Weighted clusters for the spin-1/2 ring-exchange model on the triangular lattice, K = 0.3

Spins 1/2 sit on the infinite triangular lattice. Its 2D cell has one site (A), and A(1,0) is A shifted by (1,0) cells. Each cell's three bonds are equivalent, with J = 1: A–A(1,0), A–A(0,1), A–A(1,−1).
H = Σ J Sᵢ·Sⱼ + K Σ R counts each bond once, with K = 0.3 and ħ = 1. Each cell has a term R on the rings A–A(0,1)–A(1,0)–A(1,−1), A–A(0,1)–A(1,1)–A(1,0) and A–A(1,−1)–A(2,−1)–A(1,0). It is the cyclic permutation of the four spins plus its inverse. Bound the ground-state energy per site, e.

Bounds are rounded outwards (lower ones down, upper ones up), and a tiny safety margin can shift even round values. Unless stated otherwise, gaps and percentages come from the printed numbers.

Let c be the mean of ⟨S·S⟩ over the bonds and r that of ⟨R⟩ over the rings. Then e = 3c + 0.9 r. One bond has S·S = −3/4, 1/4 at total spin 0, 1, with levels −0.75, 0.25. R lies between −2 and 2. Term by term, e ≥ −3 × 0.75 − 3 × 0.6 = −4.0500.

Any state bounds e from above. These repeat a unit along the given cell vectors, perhaps with commuting or disjoint gates on top, so that interval arithmetic can evaluate them on the infinite lattice.
optimized unit | repeated by | e ≤
four unentangled spins | (2,0) (0,2) | −0.45 + 10⁻⁶
one 16-site cluster | (4,−4) (1,3) | −0.7603
one 16-site cluster joined by three 4-site gates | (4,−4) (1,3) | −0.7797

For Anderson's cluster bound, spread one cell's total couplings, 3 for c and 0.9 for r, over the matching terms in a cluster, to make an operator W. Averaged over its symmetry copies, ⟨W⟩ = e in the ground state, so e ≥ λ for its lowest eigenvalue λ. The weights can be tuned, and other terms added with weights that cancel over equivalent places, since neither changes that average. These are six of 42 clusters tried with tuned weights, each the best trade-off of bound and simplicity in its size range, except V, picked as a weaker contrast:
I, a bond with two of its eight neighbours: A, A(1,0), A(0,1), A(1,−1)
II, a triangle with five of its nine neighbours: A, A(1,0), A(0,1), A(−1,1), A(1,1), A(1,−1), A(2,0), A(2,−1)
III, a bond with its eight neighbours: A, A(1,0), A(0,1), A(1,−1), A(−1,0), A(2,0), A(0,−1), A(1,1), A(−1,1), A(2,−1)
IV, a triangle with its nine neighbours and one further site: A, A(1,0), A(0,1), A(−1,1), A(1,1), A(1,−1), A(2,0), A(2,−1), A(0,−1), A(0,2), A(3,−1), A(−1,0), A(−1,2)
V, A with its six neighbours and six further sites: A, A(1,0), A(−1,0), A(0,1), A(0,−1), A(1,−1), A(−1,1), A(2,0), A(−2,0), A(0,2), A(0,−2), A(2,−2), A(−2,2)
VI, a bond with its eight neighbours and six further sites: A, A(1,0), A(0,1), A(1,−1), A(−1,0), A(2,0), A(0,−1), A(1,1), A(−1,1), A(2,−1), A(0,2), A(1,−2), A(−1,2), A(2,−2), A(−1,3), A(2,−3)

The table has certified lower bounds on e, with the number of free weights in brackets. The gap is from a row's best bound to the best trial state's energy, relative to 1.0047, that state's depth below the infinite-temperature energy 0.225.
cluster | sites | bonds | equal weights | tuned weights | added pair terms | added four-site terms | gap | seconds
I | 4 | 5 | −2.2501 | −2.2501 (1) | none free | none free | 146% | <0.1
II | 8 | 14 | −1.5219 | −1.4457 (10) | −1.4111 (15) | −1.3065 (78) | 52% | 0.4
III | 10 | 19 | −1.4054 | −1.3023 (8) | −1.2624 (14) | −1.1783 (103) | 40% | 2
IV | 13 | 26 | −1.3192 | −1.1944 (21) | −1.1687 (44) | not run | 39% | 6
V | 13 | 18 | −1.6114 | −1.5074 (2) | −1.4182 (5) | −1.1892 (27) | 41% | 6
VI | 16 | 33 | −1.2800 | −1.1498 (15) | −1.1314 (35) | not run | 35% | 39
On VI, tuned weights close 26% of the gap from −1.2800 and added pair terms 3.7%. The 10 sites of III beat the 13 of V by 0.0109.

Number the sites of VI from 1 to 16. Each row's terms share its weight evenly.
for | terms | equal weight | mean in a ground state of that W | tuned weight
c | 1–2 | 1/11 | −0.139 | 0.28
c | 1–3, 1–4, 2–3, 2–4 | 4/11 | −0.101 | 0.89
c | 1–5, 2–6 | 2/11 | −0.107 | 0.23
c | 1–7, 1–9, 2–8, 2–10 | 4/11 | −0.065 | 0.54
c | 3–8, 3–9, 4–7, 4–10 | 4/11 | −0.147 | 0.51
c | 3–11, 3–13, 4–12, 4–14 | 4/11 | −0.075 | 0.36
c | 5–7, 5–9, 6–8, 6–10 | 4/11 | −0.233 | 0.08
c | 7–12, 8–11, 9–13, 10–14 | 4/11 | −0.257 | 0.06
c | 11–13, 12–14 | 2/11 | 0.021 | 0.04
c | 11–15, 12–16, 13–15, 14–16 | 4/11 | −0.344 | 0.01
r | 1–3–2–4 | 3/70 | −0.563 | 0.07
r | 1–3–8–2, 1–4–10–2, 7–1–2–4, 9–1–2–3 | 6/35 | −0.764 | 0.23
r | 3–2–6–8, 4–2–6–10, 5–7–4–1, 5–9–3–1 | 6/35 | −0.870 | 0.21
r | 3–11–8–2, 4–2–10–14, 7–1–4–12, 9–13–3–1 | 6/35 | −0.887 | 0.19
r | 2–8–6–10, 5–9–1–7 | 3/35 | −1.029 | 0.07
r | 7–12–14–4, 9–13–11–3, 12–4–10–14, 13–3–8–11 | 6/35 | −1.027 | 0.1
r | 12–4–14–16, 13–15–11–3 | 3/35 | −1.010 | 0.03
Equal weights let c be −0.344 on 11–15 but 0.021 on the equivalent 11–13. Tuning gives these two terms the weights 0.0025 and 0.020, and both means become −0.123 in a mixture of the tuned W's lowest states. For total Sᶻ = 0, 1, 2, 3, 4, W's lowest levels are −1.1501, −1.1456, −1.1316, −1.1120, −1.0675, and no other sector goes below the least of them. With these rounded weights, interval Cholesky factorization proves W ≥ −1.1502, so e ≥ −1.1502. The table's −1.1498 comes from a separate certificate, with the weights tuned to seven decimals.

That optimum still tells apart operators that the lattice makes equivalent. Added terms equalize the sets (a), (b) and (c) in turn, each the best of up to four tried, using 16 of the 20 further free weights.
set | added terms | mean just before its turn | weight
(a) | S·S on 1–6, 2–5 | −0.0001 | 0.0654
(a) | S·S on 1–11, 1–14, 2–12, 2–13 | −0.020 | 0.1492
(a) | S·S on 3–7, 3–10, 4–8, 4–9 | −0.037 | −0.03
(a) | S·S on 5–12, 5–13, 6–11, 6–14 | −0.104 | −0.0451
(a) | S·S on 7–10, 8–9 | −0.063 | −0.0688
(a) | S·S on 7–16, 8–15, 9–15, 10–16 | −0.131 | −0.0707
(b) | S·S on 1–8, 1–10, 2–7, 2–9 | −0.023 | 0.0215
(b) | S·S on 1–12, 1–13, 2–11, 2–14 | 0.002 | 0.0809
(b) | S·S on 3–4 | −0.008 | 0.015
(b) | S·S on 3–5, 3–6, 4–5, 4–6 | −0.030 | −0.0171
(b) | S·S on 3–15, 4–16 | −0.005 | −0.0074
(b) | S·S on 7–9, 8–10 | −0.011 | 0.013
(b) | S·S on 7–14, 8–13, 9–11, 10–12 | −0.064 | −0.1059
(c) | S·S on 1–15, 1–16, 2–15, 2–16 | 0.041 | −0.0076
(c) | S·S on 3–12, 3–14, 4–11, 4–13 | 0.032 | −0.0893
(c) | S·S on 5–8, 5–10, 6–7, 6–9 | 0.046 | 0.0155
(c) | S·S on 5–11, 5–14, 6–12, 6–13 | 0.058 | 0.0179
(c) | S·S on 7–8, 9–10 | 0.055 | 0.0246
(c) | S·S on 7–13, 8–14, 9–12, 10–11 | 0.065 | 0.0389
The 17 earlier weights are now 0.2975, 0.9108, 0.3021, 0.628, 0.3716, 0.333, 0.0817, 0.0386, 0.0498, −0.0131, 0.0674, 0.2481, 0.198, 0.1873, 0.0582, 0.0988, 0.0422. With this rounding, W ≥ −1.1321, so e ≥ −1.1321, a gain of 0.0181. With unrounded weights, the three steps bring 71%, 23% and 6% of the gain. The table's −1.1314 comes from a separate certificate, with all 35 free weights tuned to seven decimals.

The best lower bound is the table's entry for VI with added pair terms, whose certificate isn't printed. So −1.1314 ≤ e ≤ −0.7797, which is 0.3297 to 0.6814 below the unentangled state's −0.45. Diagonalizing 16 sites with periods (4,−4) (2,2) gives an uncertified −0.9560.
uncertified mean | optimum of cluster VI | best trial state | difference × coefficient in e
c | −0.1227 | −0.1192 | 0.0105
r | −0.8479 | −0.4691 | 0.3409
The last column adds up to 0.3514, which differs from cluster VI's gap of 0.3517 owing to rounding.

Retuning cluster IV, without added terms, at other values of K gives these bounds, beside its uncertified means:
K | e ≥ | c | r
−0.3 | −1.0501 | 0.25 | 2.00
−0.1 | −0.7201 | −0.20 | 0.38
0.1 | −0.6733 | −0.15 | −0.77
0.5 | −1.7488 | −0.12 | −0.93
0.7 | −2.3092 | −0.11 | −0.94
1.1 | −3.4349 | −0.11 | −0.94
Used as a trial state at another K, the original ground state has energy e + (3r)(K − 0.3), which can't be below that row's bound. Since e ≤ −0.7797, K = 1.1 gives r ≥ (−3.4349 + 0.7797)/2.4 ≥ −1.107 and K = 0.1 gives r ≤ (−0.6733 + 0.7797)/(−0.6) ≤ −0.177.